Freezing one spin at a time: a lower bound for a seven-site cluster with 16 bonds in the Hubbard model

The seven sites have one orbital each, and the 16 bonds are 1–2–…–7, 1–4, 1–5, 1–7, 2–4, 2–5, 2–7, 3–5, 3–7, 4–7 and 5–7. The Hamiltonian is H = −t Σ hᵢⱼ + U Σ nᵢ↑nᵢ↓, where hᵢⱼ = Σσ (c†ᵢσ cⱼσ + h.c.) hops along a bond. Here t = −1 and U = 4, so energies are in units of |t|.

We bound E₀, the lowest energy of this finite lattice model with six electrons, from below using only 7×7 matrices.

Bounds are rounded outwards (lower ones down, upper ones up, after a tiny safety margin that can shift even round values), unless marked “about”. Gaps and percentages come from the printed numbers.

The one-electron levels are −2, −1.434, −1 (twice), 0, 0.574 and 4.860, so six free electrons leave an open shell, with two in the two orbitals at −1. Minimizing the one-body part and the interaction separately gives about −8.87. From above, the best determinant found, with Sᶻ = 1, gives −5.675 and a Lanczos vector of spin 1 over 1225 determinants gives E₀ ≤ −6.185, a correlation energy of 0.510.

Every multiplet has a state with three electrons of each spin. Write H = H↑ + H↓, where H↑ has the up spins' one-body terms and half of the interaction. The down electrons don't move in H↑ (a Falicov–Kimball model), so its minimum is found by freezing them on three sites, raising those by 2, and filling the lowest three levels. H↓ has the same minimum. There are 35 patterns, in 13 symmetry classes, and all were bounded in interval arithmetic in <0.01 s. These are the lowest eight and the highest two. A bond is cut if just one of its ends holds a frozen electron.

frozen on | equivalent patterns | bonds cut | moving electrons there | energy ≥
{1, 2, 6} | 4 | 9 | 0.19 | −3.6160
{1, 5, 6} | 4 | 8 | 0.19 | −3.5414
{1, 2, 3} | 2 | 9 | 0.27 | −3.4145
{1, 3, 6} | 1 | 10 | 0.12 | −3.3518
{1, 2, 4} | 2 | 8 | 0.29 | −3.3394
{1, 5, 7} | 2 | 10 | 0.37 | −3.2663
{2, 4, 6} | 1 | 10 | 0.54 | −3.1169
{1, 3, 5} | 2 | 10 | 0.45 | −3.1056
{2, 5, 7} | 2 | 11 | not unique | −2.5722
{2, 4, 5} | 2 | 10 | not unique | −2.5591

With {1, 2, 6} frozen, the filled levels are −1.493, −1.123 and −1, and the next is 0.270. Before rounding, the filled levels add up to the table's first energy, so E₀ ≥ 2×(−3.6160) = −7.2320. That closes 61% of the distance from −8.87 to the upper bound and leaves 205% of the correlation energy.

Nothing yet makes the frozen and the moving electrons share one density, as the two spins do at Sᶻ = 0 in any multiplet. Adding Σ wᵢ(nᵢ↑ − nᵢ↓) to H↑ and subtracting it from H↓ leaves H unchanged, and keeps the halves mirror images. A moving electron now pays wᵢ and a frozen one −wᵢ. The table gives mean densities per spin and site for the pattern above, each rounded on its own, and tuned values of w, with w₁ = 0.

equivalent sites | frozen | moving | trial state | w
1, 3 | 1/2 | 0.32 | 0.39 | 0
2, 4 | 1/2 | 0.35 | 0.44 | 0.35
5, 7 | 0 | 0.78 | 0.45 | 0.39
6 | 1 | 0.10 | 0.44 | 0.2

lowest patterns now | bonds cut | filled levels' sum ≥ | Σw over the pattern | energy ≥
{1, 5, 6} | 8 | −2.7239 | 0.59 | −3.3139
{1, 5, 7} | 10 | −2.5325 | 0.78 | −3.3125
{2, 5, 6} | 9 | −2.3689 | 0.94 | −3.3089
{2, 5, 7} | 11 | −2.1763 | 1.13 | −3.3063
{1, 2, 4} | 8 | −2.6015 | 0.7 | −3.3015
{1, 2, 6} | 9 | −2.7502 | 0.55 | −3.3002

So E₀ ≥ 2×(−3.3139) = −6.6278, and the gap shrinks by 58%, to 87% of the correlation energy. For other U and electron numbers N the same steps give:

U | N | a lowest pattern at w = 0 | bonds cut | E₀ ≥ | with tuned w | E₀ ≤ (determinant)
−4 | 6 | {2, 5, 7} | 11 | −17.890 | −17.404 | −16.604
0.5 | 6 | {2, 4, 6} | 10 | −8.477 | −8.469 | −8.330
2 | 6 | {1, 2, 6} | 9 | −7.746 | −7.484 | −6.839
8 | 6 | {1, 2, 6} | 9 | −6.750 | −6.026 | −5.131
16 | 6 | {1, 2, 6} | 9 | −6.410 | −5.684 | −4.921
4 | 2 | {2} | 5 | −4.001 | −3.681 | −3.433
4 | 4 | {2, 5} | 9 | −6.268 | −6.005 | −5.504
4 | 8 | {1, 3, 5, 6} | 10 | −4.578 | −3.371 | −2.091
4 | 10 | {2, 4, 5, 6, 7} | 8 | 2.072 | 2.519 | 3.038
4 | 12 | {1, 2, 3, 4, 5, 7} | 2 | 10.374 | 10.773 | 10.924